Two-electron density-matrix bounds for quintet CrS, (10e, 9o)

The bond length is set to 2.07 Å. H is the Coulomb Hamiltonian of 10 electrons in the 9 natural orbitals of a ⁵B₂ CASSCF/cc-pVDZ solution, with 15 inner orbitals (9 a₁, 3 b₁, 3 b₂) kept full. This finite model is defined by its integrals in double precision, and its lower bounds say nothing about the continuum.

Orbitals (C2v labels; main atomic weights):
1 (b₁): S 3pπ
2 (a₁): σ; S 3p 79%, Cr 3d 12%
3 (b₂): π; S 3p 69%, Cr 3d 30%
4 (b₁): Cr 3dπ
5 (a₁), 6 (a₂): Cr 3dδ
7 (a₁): σ on Cr; Cr 3d 56%, Cr 4s 42%
8 (b₂): π*; Cr 3d 68%, S 3p 31%
9 (a₁): σ*; Cr 4s 45%, Cr 3d 29%

The determinant Φ with occupations |222111100⟩ and unpaired spins up lies at −1440.7864 hartree. E is H's lowest quintet eigenvalue, in millihartree (mEh) from there, and −E will be called the correlation energy. How closely does each positivity condition bound E, and what does it forbid?

Energy bounds are rounded outwards (lower ones down, upper ones up). The gaps and percentages that follow come from the printed numbers, and are rounded down where marked ≥.

⟨H⟩ is linear in the one- and two-electron density matrices (the moments), so its minimum under conditions that every state obeys is a lower bound, here certified in interval arithmetic. The minimizing moments are called the optimum. With annihilators a, occupations n = a†a and their total N, ⟨B†B⟩ ≥ 0 for any linear combination B of monomials aa (D), a†a† (Q) or a†a (G). For aaa (T1) or a†aa (T2), the three-electron terms cancel in ⟨B†B + BB†⟩ ≥ 0. With S_z = S = 2, the sum rules are ⟨X(N↑ − 7)⟩ = ⟨X(N↓ − 3)⟩ = ⟨XS₊⟩ = 0 for X = 1 or a†a. They fix 21 ↑↑, 21 ↑↓ and 3 ↓↓ electron pairs, and 1, 12 and 15 hole pairs. The 1,279 distinct moments fill blocks of these sizes.
operators | A₁ | A₂ | B₁ | B₂
D, Q, ΔS_z = 0 | 25 | 16 | 20 | 20
D, Q, ΔS_z = ±1 | 8 | 8 | 10 | 10
G, ΔS_z = 0 | 50 | 32 | 40 | 40
G, ΔS_z = ±1 | 25 | 16 | 20 | 20
T1, ΔS_z = ±1/2 | 80 | 80 | 82 | 82
T1, ΔS_z = ±3/2 | 16 | 24 | 22 | 22
T2, ΔS_z = ±1/2 | 276 | 249 | 264 | 264
T2, ΔS_z = ±3/2 | 80 | 80 | 82 | 82

H couples Φ by V = 47 mEh to a function with occupations |221111110⟩ that lies Δ = 185 above it, so those two alone reach about Δ/2 − √(V² + Δ²/4) = −11. Full CI (670 ⁵B₂ functions) gives a state Ψ with the leading weights |222111100⟩ 0.753, |221111110⟩ 0.101, |220111120⟩ 0.046, |212111101⟩ 0.032, |211111111⟩ 0.031, |221111011⟩ 0.0081 and occupations 1.989, 1.909, 1.746, 1.009, 1.000, 1.000, 0.991, 0.255, 0.101. Ψ proves E ≤ −119.335 and is numerically exact, so a lower bound's gap to that is its own slack. Among cheaper upper bounds, CISD (121 functions) gives −107.8, CISDT (397 functions) gives −118.68 and CISDTQ (625 functions) gives −119.164, with excitations counted by orbital occupations.

In the ladder, Pauli caps each spin orbital at one electron. An eigenvalue is the least value of a condition's mean square over B with coefficients of norm 1, and the last column has those below −10⁻⁵ of the next two conditions, at each optimum.
conditions | E ≥ | gap | gap over −E | seconds | eigenvalues
D | −6343 | 6223.665 | 5215% | 0.8 | Q −3.9, G −22
D+Pauli | −5513 | 5393.665 | 4520% | 0.9 | Q −1.0, G −6.7
DQ | −937 | 817.665 | 685% | 1.1 | G −1.3, T1 −0.46
DG | −141.5 | 22.165 | 19% | 1.5 | Q −0.11, T1 −0.096
DQG | −129.41 | 10.075 | 8.4% | 2.0 | T1 −0.013, T2 −0.019
DQG+T1 | −126.58 | 7.245 | 6.1% | 4.0 | T2 −0.011
DQG+T2 | −120.705 | 1.370 | 1.1% | 20 | T1 −0.00077
DQG+T1+T2 | −120.636 | 1.301 | 1.1% | 20 | –

D alone lets orbital 3 [π] hold 3.74 electrons, and Pauli closes 13% of the D gap.

The D+Pauli optimum violates Q, for example on orbitals 4 [Cr 3dπ] and 6 [Cr 3dδ]. For B = a†₄↑a†₆↑, B†B = (1−n₄↑)(1−n₆↑) = 1 − n₄↑ − n₆↑ + n₄↑n₆↑ has the mean 0.001 in Ψ, but −0.765 in that optimum. In all, Q closes 85% of the D+Pauli gap. Imposing this inequality alone gives E ≥ −5503, or 0.2% of the gain from Q. All of Q on these 2 orbitals gives E ≥ −5503, or 0.2% of that gain.

The DQ optimum violates G, for example on orbitals 1 [S 3pπ] and 5 [Cr 3dδ]. For B = a†₅↑a₁↓, B†B = n₁↓(1−n₅↑) = n₁↓ − n₁↓n₅↑ has the mean 0.012 in Ψ, but −0.233 in that optimum. In all, G closes 99% of the DQ gap. Imposing this inequality alone gains next to nothing. All of G on these 2 orbitals gains next to nothing.

The DG optimum violates Q, for example on orbitals 3 [π] and 8 [π*]. For B = a†₃↑a†₈↑, B†B = (1−n₃↑)(1−n₈↑) = 1 − n₃↑ − n₈↑ + n₃↑n₈↑ has the rounded mean 0.000 in Ψ, but −0.048 in that optimum. In all, Q closes 55% of the DG gap. Imposing this inequality alone gives E ≥ −140.6, or 7.4% of the gain from Q. All of Q on these 2 orbitals gives E ≥ −138.87, or 22% of that gain.

The DQG optimum violates T1, for example on orbitals 1 [S 3pπ], 3 [π] and 4 [Cr 3dπ]. For B = a₄↓a₃↓a₁↓ (braces are anticommutators), {B†, B} = n₁↓n₃↓n₄↓ + (1−n₁↓)(1−n₃↓)(1−n₄↓) = 1 − n₁↓ − n₃↓ − n₄↓ + n₁↓n₃↓ + n₁↓n₄↓ + n₃↓n₄↓ has the mean 0.001 in Ψ, but −0.002 in that optimum. In all, T1 closes 28% of the DQG gap. Imposing this inequality alone gives E ≥ −129.36, or 1.8% of the gain from T1. All of T1 on these 3 orbitals gives E ≥ −129.36, or 1.8% of that gain.

The DQG optimum violates T2, for example on orbitals 1 [S 3pπ], 4 [Cr 3dπ] and 6 [Cr 3dδ]. Take B₁ = a†₆↑a₄↑a₁↓ and B₂ = a†₆↓a₄↓a₁↓.
rounded mean of | Ψ | DQG
{B₁†, B₁} = n₁↓n₄↑(1−n₆↑) + (1−n₁↓)(1−n₄↑)n₆↑ = n₆↑ + n₁↓n₄↑ − n₁↓n₆↑ − n₄↑n₆↑ | 0.0126 | 0.0105
{B₂†, B₂} = n₁↓n₄↓(1−n₆↓) + (1−n₁↓)(1−n₄↓)n₆↓ | 0.0104 | 0.0068
{B₁†, B₂} = −[n₁↓ + (1−n₁↓)]a†₄↑a†₆↓a₆↑a₄↓ = −a†₄↑a†₆↓a₆↑a₄↓ | −0.0111 | −0.0113
In the last column the cross term's size exceeds the Cauchy–Schwarz limit √(0.0105×0.0068) = 0.0084. For B = B₁ + B₂, ⟨B†B + BB†⟩ = 0.0105 + 0.0068 − 2×0.0113 = −0.0053, against 0.0008 in Ψ. In all, T2 closes 86% of the DQG gap. Imposing this 2×2 block alone gives E ≥ −129.39, or 0.2% of the gain from T2. All of T2 on these 3 orbitals gives E ≥ −129.38, or 0.3% of that gain.

The DQG+T1 optimum violates T2, for example on orbitals 1 [S 3pπ], 3 [π], 4 [Cr 3dπ], 6 [Cr 3dδ], 8 [π*] and 9 [σ*]. Take B₁ = a†₆↑a₈↓a₁↓, B₂ = a†₉↑a₄↓a₁↓ and B₃ = a†₆↑a₃↓a₁↓.
rounded mean of | Ψ | DQG+T1
{B₁†, B₁} = n₁↓(1−n₆↑)n₈↓ + (1−n₁↓)n₆↑(1−n₈↓) = n₆↑ − n₁↓n₆↑ + n₁↓n₈↓ − n₆↑n₈↓ | 0.00788 | 0.01726
{B₂†, B₂} = n₁↓n₄↓(1−n₉↑) + (1−n₁↓)(1−n₄↓)n₉↑ | 0.00921 | 0.01033
{B₃†, B₃} = n₁↓n₃↓(1−n₆↑) + (1−n₁↓)(1−n₃↓)n₆↑ | 0.00480 | 0.00395
{B₁†, B₂} = −[n₁↓ + (1−n₁↓)]a†₈↓a†₉↑a₆↑a₄↓ = −a†₈↓a†₉↑a₆↑a₄↓ | −0.00022 | 0.00053
{B₁†, B₃} = [n₁↓(1−n₆↑) − (1−n₁↓)n₆↑]a†₈↓a₃↓ = (n₁↓ − n₆↑)a†₈↓a₃↓ | −0.00332 | −0.00697
{B₂†, B₃} = −[n₁↓ + (1−n₁↓)]a†₄↓a†₆↑a₉↑a₃↓ = −a†₄↓a†₆↑a₉↑a₃↓ | 0.00170 | 0.00349
For B = 2B₁ − 2B₂ + 5B₃, the last column gives ⟨B†B + BB†⟩ = 4×0.01726 + 4×0.01033 + 25×0.00395 − 8×0.00053 − 20×0.00697 − 20×0.00349 = −0.00433, against 0.08972 in Ψ. In all, T2 closes 82% of the DQG+T1 gap. Imposing this 3×3 block alone gains next to nothing. All of T2 on these 6 orbitals gives E ≥ −126.56, or 0.3% of the gain from T2.

The optima's moments, here and above, are uncertified. In this selection, n with no arrow counts both spins, and S is an orbital's spin.
rounded mean of | Ψ | DQG+T1+T2 | DQG+T1 | DQG | DQ
n₁ | 1.989 | 1.985 | 1.977 | 1.976 | 1.202
n₂ | 1.909 | 1.899 | 1.894 | 1.891 | 1.375
n₃ | 1.746 | 1.749 | 1.732 | 1.721 | 1.312
n₄ | 1.009 | 1.009 | 1.008 | 1.001 | 1.009
n₅ | 1.000 | 1.000 | 0.998 | 0.998 | 1.003
n₆ | 1.000 | 0.999 | 0.998 | 0.998 | 1.002
n₇ | 0.991 | 0.986 | 0.982 | 0.983 | 1.194
n₈ | 0.255 | 0.257 | 0.284 | 0.294 | 1.084
n₉ | 0.101 | 0.115 | 0.127 | 0.138 | 0.819
a†₈↑a†₈↓a₃↓a₃↑ | −0.186 | −0.179 | −0.198 | −0.203 | −0.061
a†₉↑a†₉↓a₂↓a₂↑ | −0.083 | −0.088 | −0.104 | −0.106 | −0.028
a†₉↑a†₉↓a₃↓a₃↑ | −0.009 | −0.010 | −0.010 | −0.016 | −0.001
S₅·S₆ | 0.250 | 0.249 | 0.248 | 0.249 | 0.170
S₄·S₆ | 0.247 | 0.246 | 0.245 | 0.246 | 0.141

So −120.636 ≤ E ≤ −119.335. CISD provably holds at least 107.8/129.41 ≥ 83.3% of the correlation energy by DQG, and 107.8/120.636 ≥ 89.3% by DQG+T1+T2.